Three-index conditions on a few orbitals: hydrogen selenide (H₂Se) with Se–H at 2.9 Å, (6e, 5o)

The model geometry is C2v, with these bond lengths in Å: each Se–H 1.47. Angle: H1–Se–H2 91°. From there Se–H1 and Se–H2 are set to 2.9 Å, the pieces moving rigidly. H is the Coulomb Hamiltonian of 6 electrons in the 5 natural orbitals of a ¹A₁ CASSCF/cc-pVDZ solution, with 15 inner orbitals (8 a₁, 1 a₂, 3 b₁, 3 b₂) kept full. This finite model is defined by its integrals in double precision, and its lower bounds say nothing about the continuum.

Orbitals (C2v labels; main atomic weights):
1 (b₁): Se 4pπ
2 (b₂), 3 (a₁): σ(Se–H); Se 4p 52%, H 1s 48%
4 (a₁), 5 (b₂): σ*(Se–H); H 1s 52%, Se 4p 48%

The determinant Φ with occupations |22200⟩ lies at −2400.5859 hartree. E is H's lowest singlet eigenvalue, in millihartree (mEh) from there, and −E will be called the correlation energy. On which orbitals must T1 and T2′ be imposed to mend the DQG lower bound?

Energy bounds are rounded outwards (lower ones down, upper ones up). The gaps and percentages that follow come from the printed numbers.

⟨H⟩ is linear in the one- and two-electron density matrices (the moments), so its minimum under conditions that every state obeys is a lower bound, here certified in interval arithmetic. The minimizing moments are called the optimum. With annihilators a, occupations n = a†a and their total N, ⟨B†B⟩ ≥ 0 for any linear combination B of monomials aa (D), a†a† (Q) or a†a (G). For aaa (T1) or a†aa (T2), the three-electron terms cancel in ⟨B†B + BB†⟩ ≥ 0. T2′ is ⟨B†B + CC†⟩ ≥ 0, where C is of type a†aa and B adds single annihilators to it. The moments are spin-invariant, and obey the sum rules ⟨X(N − 6)⟩ = ⟨XS_z⟩ = 0 for X = 1 or a†a.

Full CI (18 ¹A₁ functions) gives a state Ψ with the leading weights |22200⟩ 0.468, |21111⟩ 0.203, |22020⟩ 0.121, |20202⟩ 0.120, |20022⟩ 0.074, |22002⟩ 0.0068 and occupations 2.000, 1.396, 1.393, 0.607, 0.604. With such a weight, Φ may lie well above the Hartree–Fock determinant, which would make relative gaps look smaller. Ψ proves E ≤ −218.8581 and is numerically exact, so a lower bound's gap to that is its own slack. DQG gives E ≥ −222.72 in 0.05 s, a gap of 3.8619 mEh, or 1.8% of the correlation energy.

Restricted to k orbitals, T1 and T2′ are matrices with one row for each operator, or k(2k² − k + 1) spin-adapted rows. The DQG optimum, with (uncertified) occupations 1.991, 1.418, 1.415, 0.589, 0.587, violates them by over 10⁻⁵ on 3 of the 10 pairs, 10 of the 10 triples and 5 of the 5 quadruples of orbitals. An eigenvalue is the least value of a condition's mean square over B with coefficients of norm 1. Each line below adds the conditions on one of the most violated sets to DQG, or on all sets of a size at once, as separate matrices.
orbitals | rows | lowest eigenvalue | E ≥ | DQG gap closed
{1,3} | 14 | −0.00016 | −222.72 | 0%
{1,2} | 14 | −0.00006 | −222.72 | 0%
{2,4,5} | 48 | −0.052 | −220.665 | 53%
{3,4,5} | 48 | −0.050 | −220.644 | 54%
{2,3,4} | 48 | −0.050 | −220.543 | 56%
{2,3,4,5} | 116 | −0.10 | −219.261 | 90%
{1,2,4,5} | 116 | −0.056 | −220.458 | 59%
{1,3,4,5} | 116 | −0.054 | −220.440 | 59%
{1,2,3,4} | 116 | −0.052 | −220.273 | 63%
all pairs | 140 | – | −222.72 | 0%
all triples | 480 | – | −220.046 | 69%
all quadruples | 580 | – | −219.261 | 90%

Now grow the best of those quadruples, 2, 3 [σ(Se–H)] and 4, 5 [σ*(Se–H)], by adding each time the orbital that exposes the lowest eigenvalue. The DQG optimum violates T1 on the set. Take B₁ = a₄↓a₄↑a₂↑ and B₂ = a₅↓a₅↑a₂↑ (braces are anticommutators).
rounded mean of | Ψ | DQG
{B₁†, B₁} = n₂↑n₄↑n₄↓ + (1−n₂↑)(1−n₄↑)(1−n₄↓) = 1 − n₂↑ − n₄↑ − n₄↓ + n₂↑n₄↑ + n₂↑n₄↓ + n₄↑n₄↓ | 0.242 | 0.213
{B₂†, B₂} = n₂↑n₅↑n₅↓ + (1−n₂↑)(1−n₅↑)(1−n₅↓) | 0.014 | 0.001
{B₁†, B₂} = [n₂↑ + (1−n₂↑)]a†₄↑a†₄↓a₅↓a₅↑ = a†₄↑a†₄↓a₅↓a₅↑ | 0.057 | 0.094
In the last column the cross term's size exceeds the Cauchy–Schwarz limit √(0.213×0.001) = 0.015. For B = B₁ − 2B₂, ⟨B†B + BB†⟩ = 0.213 + 4×0.001 − 4×0.094 = −0.159, against 0.070 in Ψ.
The DQG optimum violates T2′ on the set. Take B₁ = a†₅↓a₄↑a₂↑ and B₂ = a†₄↓a₅↑a₂↑.
rounded mean of | Ψ | DQG
{B₁†, B₁} = n₂↑n₄↑(1−n₅↓) + (1−n₂↑)(1−n₄↑)n₅↓ = n₅↓ + n₂↑n₄↑ − n₂↑n₅↓ − n₄↑n₅↓ | 0.241 | 0.212
{B₂†, B₂} = n₂↑(1−n₄↓)n₅↑ + (1−n₂↑)n₄↓(1−n₅↑) | 0.014 | 0.000
{B₁†, B₂} = −[n₂↑ + (1−n₂↑)]a†₄↑a†₄↓a₅↓a₅↑ = −a†₄↑a†₄↓a₅↓a₅↑ | −0.057 | −0.094
In the last column B₂ has a mean square of about zero, which by Cauchy–Schwarz leaves no room for such a cross term. For B = B₁ + 2B₂, ⟨B†B + BB†⟩ = 0.212 + 4×0.000 − 4×0.094 = −0.164, against 0.069 in Ψ. With 116 rows on {2,3,4,5} (0.1 s), E ≥ −219.261: 90% of the DQG gap is closed.

Orbital 1 [Se 4pπ] comes last. The previous optimum violates T1 on the enlarged set. Take B₁ = a₃↑a₁↓a₁↑, B₂ = a₅↓a₅↑a₃↑, B₃ = a₅↑a₄↓a₂↑ and B₄ = a₄↓a₄↑a₃↑, with {B₁†, B₃} = 0.
rounded mean of | Ψ | optimum
{B₁†, B₁} = n₁↑n₁↓n₃↑ + (1−n₁↑)(1−n₁↓)(1−n₃↑) = 1 − n₁↑ − n₁↓ − n₃↑ + n₁↑n₁↓ + n₁↑n₃↑ + n₁↓n₃↑ | 0.69643 | 0.69429
{B₂†, B₂} = n₃↑n₅↑n₅↓ + (1−n₃↑)(1−n₅↑)(1−n₅↓) | 0.24149 | 0.25020
{B₃†, B₃} = n₂↑n₄↓n₅↑ + (1−n₂↑)(1−n₄↓)(1−n₅↑) | 0.12972 | 0.13334
{B₄†, B₄} = n₃↑n₄↑n₄↓ + (1−n₃↑)(1−n₄↑)(1−n₄↓) | 0.01368 | 0.01648
{B₁†, B₂} = [n₃↑ + (1−n₃↑)]a†₁↑a†₁↓a₅↓a₅↑ = a†₁↑a†₁↓a₅↓a₅↑ | −0.00830 | −0.03342
{B₁†, B₄} = [n₃↑ + (1−n₃↑)]a†₁↑a†₁↓a₄↓a₄↑ = a†₁↑a†₁↓a₄↓a₄↑ | −0.00879 | −0.03471
{B₂†, B₃} = −[n₅↑ + (1−n₅↑)]a†₃↑a†₅↓a₄↓a₂↑ = −a†₃↑a†₅↓a₄↓a₂↑ | 0.17693 | 0.18126
{B₂†, B₄} = [n₃↑ + (1−n₃↑)]a†₅↑a†₅↓a₄↓a₄↑ = a†₅↑a†₅↓a₄↓a₄↑ | 0.05728 | 0.05882
{B₃†, B₄} = −[n₄↓ + (1−n₄↓)]a†₂↑a†₅↑a₄↑a₃↑ = −a†₂↑a†₅↑a₄↑a₃↑ | 0.04193 | 0.04343
For B = B₁ + 6B₂ − 12B₃ + 11B₄, the last column gives ⟨B†B + BB†⟩ = 0.69429 + 36×0.25020 + 144×0.13334 + 121×0.01648 − 12×0.03342 − 22×0.03471 − 144×0.18126 + 132×0.05882 − 264×0.04343 = −0.07085, against 0.44557 in Ψ. With 230 rows on {1,2,3,4,5} (0.2 s), E ≥ −218.9640: 97% of the DQG gap is closed, and 0.1059 mEh (0.048% of the correlation energy) is left.

Leaving one orbital out loses part of the full gain, from DQG to T1 and T2′ on all orbitals:
orbital | occupation in Ψ | E ≥ | share of the full gain lost
1 [Se 4pπ] | 2.000 | −219.261 | 7.9%
2 [σ(Se–H)] | 1.396 | −220.440 | 39%
3 [σ(Se–H)] | 1.393 | −220.458 | 40%
4 [σ*(Se–H)] | 0.607 | −220.290 | 35%
5 [σ*(Se–H)] | 0.604 | −220.273 | 35%

So 4 of the 5 orbitals, with 50% of the rows, bring 92% of what all 5 gain.